Intermediate Hamiltonians for the Morse potential

In the continuum in three dimensions, H = −∇² + V(r) (ħ = 1, mass ½), with V(r) = 20(2e^(−2r) − 2e^(−r)). Bound the lowest level E with ℓ = 0 and with ℓ = 1, by splitting off a solvable Coulomb Hamiltonian H₀ and projecting the rest on N functions. Errors, in brackets, are relative to the binding energy.

Bounds are rounded outwards (lower ones down, upper ones up), and the Sturmians' κ and Z in the safe direction. Errors come from the printed numbers.

Write H = H₀ + W with W > 0. By Cauchy–Schwarz, W ≥ Σ|i⟩(B⁻¹)ᵢⱼ⟨j| for any N functions, where Bᵢⱼ = ⟨i|1/W|j⟩. Bazley takes H₀'s lowest eigenstates, so the levels are bounded below by those of an N×N matrix, but capped at the first level of H₀ that is left out. Ritz's upper bound uses ⟨i|W|j⟩ in place of B⁻¹. Integrals and eigenvalues are enclosed in interval arithmetic, and errors are measured from the middle of a validated node count's interval. The tables give that matrix's lowest eigenvalue, the cap, and the resulting bounds.

For ℓ = 0, −6.7483012 < E < −6.7483011, and the next level is between −2.351 and −2.350. The base potential −11/r leaves W = 11/r − 40e^(−r) + 40e^(−2r). H₀'s levels begin −30.25, −7.5625 and −121/36, and its first two reduced radial functions are r e^(−11r/2) and (1 − 11r/4)r e^(−11r/4). In the first, ⟨1/W⟩ ≈ 0.03883366, whose inverse 25.7509 replaces ⟨W⟩ = 25589201/474552 ≈ 53.9229. For N = 2, with normalized functions, B ≈ [[0.0388337, −0.0515505], [−0.0515505, 0.985545]] and B⁻¹ ≈ [[27.6723, 1.44744], [1.44744, 1.09038]].
N | matrix's lowest | cap | lower | Ritz | lower, next level
1 | −4.499 | −7.5625 | −7.57 (12%) | 23.7 (451%) | −7.57 (222%)
2 | −6.951 | −121/36 | −6.96 (3.1%) | −6.700 (0.72%) | −3.37 (43%)
3 | −6.948 | −121/64 | −6.95 (3.0%) | −6.702 (0.69%) | −2.78 (18%)
4 | −6.942 | −1.21 | −6.95 (3.0%) | −6.704 (0.66%) | −2.71 (15%)
6 | −6.935 | −121/196 | −6.94 (2.8%) | −6.706 (0.63%) | −2.65 (13%)
The cap sets the lower bound on E at N = 1.

The deeper base −36/r, tuned for N = 6, has the levels −324, −81 and −36. In its lowest state, ⟨1/W⟩ ≈ 0.002346708, whose inverse 426.129 replaces ⟨W⟩ ≈ 645.167. For N = 2, with normalized functions, B ≈ [[0.00234671, −0.000916702], [−0.000916702, 0.0102496]] and B⁻¹ ≈ [[441.555, 39.4917], [39.4917, 101.097]].
N | matrix's lowest | cap | lower | Ritz | lower, next level
1 | 102.1 | −81 | −81.0 (1100%) | 322 (4870%) | −81.0 (3350%)
2 | 6.10 | −36 | −36.0 (433%) | 12.9 (291%) | −36.0 (1430%)
3 | −5.432 | −81/4 | −20.3 (201%) | −4.36 (35%) | −20.3 (764%)
4 | −6.75635 | −12.96 | −12.96 (92%) | −6.713 (0.52%) | −13.0 (453%)
6 | −6.7659 | −324/49 | −6.766 (0.26%) | −6.736 (0.18%) | −6.62 (182%)
The cap sets the lower bound on E at N = 1, 2, 3 and 4.

Bound Coulomb states are not complete, but the Sturmians Sₙ, which are r e^(−κr) times Laguerre polynomials orthonormal in the weight 1/r, are. With a base −Z/r, they make H₀ + κ² diagonal, with entries 2κ(n + 1) − Z for n = 0, 1, …. Projecting W on Sₙ/r then proves E ≥ −κ² if that diagonal plus B⁻¹ is positive, and no omitted entry is negative. Any Z ≥ 11 keeps W positive, and Z is taken about as large as the omitted entries allow. The Ritz column uses its own κ, at which −κ² is its result. For N = 1, κ = 2.75 and Z = 11 give the entries −5.5 and 0, and B⁻¹ ≈ 6.02091 lifts the first to 0.52. For N = 2, κ = 2.6053 and Z = 15.6 give the entries −10.3894, −5.1788 and 0.0318. Then B ≈ [[0.08659058, −0.02550220], [−0.02550220, 0.1257531]], and the sum [[1.89277, 2.49077], [2.49077, 3.27841]] has determinant 0.0013.
N | κ | Z | lower | Sturmian Ritz | time
1 | 2.75 | 11 | −7.57 (12%) | −4.28 (37%) | 60 ms
2 | 2.6053 | 15.6 | −6.788 (0.59%) | −6.52 (3.4%) | 0.1 s
3 | 2.59831 | 20.7 | −6.7513 (0.044%) | −6.696 (0.78%) | 0.2 s
4 | 2.59798 | 25 | −6.7496 (0.019%) | −6.7447 (0.053%) | 0.4 s
6 | 2.5977534 | 36 | −6.748323 (0.00032%) | −6.74784 (0.0068%) | 0.6 s
From below, three Sturmians beat the best result with six bound states.

For ℓ = 1, −4.4911284 < E < −4.4911283, and the next level is between −1.050 and −1.049. With the base −11/r, H₀'s levels begin −7.5625, −121/36 and −121/64, and its first two reduced radial functions are r²e^(−11r/4) and (1 − 11r/12)r²e^(−11r/6). In the first, ⟨1/W⟩ ≈ 0.671828, whose inverse 1.48848 replaces ⟨W⟩ ≈ 6.25806. For N = 2, with normalized functions, B ≈ [[0.671828, −0.371273], [−0.371273, 0.913362]] and B⁻¹ ≈ [[1.91972, 0.780348], [0.780348, 1.41206]].
N | matrix's lowest | cap | lower | Ritz | lower, next level
1 | −6.074 | −121/36 | −6.08 (35%) | −1.30 (71%) | −3.37 (221%)
2 | −5.801 | −121/64 | −5.81 (29%) | −3.76 (16%) | −1.90 (81%)
3 | −5.667 | −1.21 | −5.67 (26%) | −3.98 (11%) | −1.80 (72%)
4 | −5.599 | −121/144 | −5.60 (25%) | −4.06 (9.6%) | −1.80 (72%)
6 | −5.536 | −121/256 | −5.54 (23%) | −4.12 (8.3%) | −1.80 (72%)

The deeper base −31/r, tuned for N = 6, has the levels −961/16, −961/36 and −961/64. In its lowest state, ⟨1/W⟩ ≈ 0.0117302, whose inverse 85.2500 replaces ⟨W⟩ ≈ 112.667. For N = 2, with normalized functions, B ≈ [[0.0117302, −0.00514938], [−0.00514938, 0.0357964]] and B⁻¹ ≈ [[90.9963, 13.0900], [13.0900, 29.8188]].
N | matrix's lowest | cap | lower | Ritz | lower, next level
1 | 25.19 | −961/36 | −26.7 (495%) | 52.7 (1270%) | −26.7 (2440%)
2 | −2.068 | −961/64 | −15.1 (236%) | 0.04 (101%) | −15.1 (1340%)
3 | −4.4701 | −9.61 | −9.61 (114%) | −4.441 (1.1%) | −9.61 (816%)
4 | −4.491262 | −961/144 | −6.68 (49%) | −4.4893 (0.041%) | −6.68 (536%)
6 | −4.491433 | −961/256 | −4.49144 (0.0069%) | −4.49062 (0.011%) | −3.76 (258%)
The cap sets the lower bound on E at N = 1, 2, 3 and 4.

With Sturmians, the entries are 2κ(n + 2) − Z. For N = 1, κ = 2.151 and Z = 12.9 give the entries −4.296 and 0.006, and B⁻¹ ≈ 4.30014 lifts the first to 0.0041. For N = 2, κ = 2.1231 and Z = 16.9 give the entries −8.4076, −4.1614 and 0.0848. Then B ≈ [[0.115229, −0.0218764], [−0.0218764, 0.111299]], and the sum [[0.607169, 1.77190], [1.77190, 5.17168]] has determinant 0.00045.
N | κ | Z | lower | Sturmian Ritz | time
1 | 2.151 | 12.9 | −4.63 (3.1%) | −3.88 (14%) | 60 ms
2 | 2.1231 | 16.9 | −4.508 (0.38%) | −4.34 (3.4%) | 0.1 s
3 | 2.1207 | 21 | −4.4974 (0.14%) | −4.473 (0.40%) | 0.2 s
4 | 2.11954 | 25 | −4.4925 (0.031%) | −4.475 (0.36%) | 0.3 s
6 | 2.119247 | 33 | −4.491208 (0.0018%) | −4.49080 (0.0073%) | 0.5 s
From below, six Sturmians beat the best result with six bound states.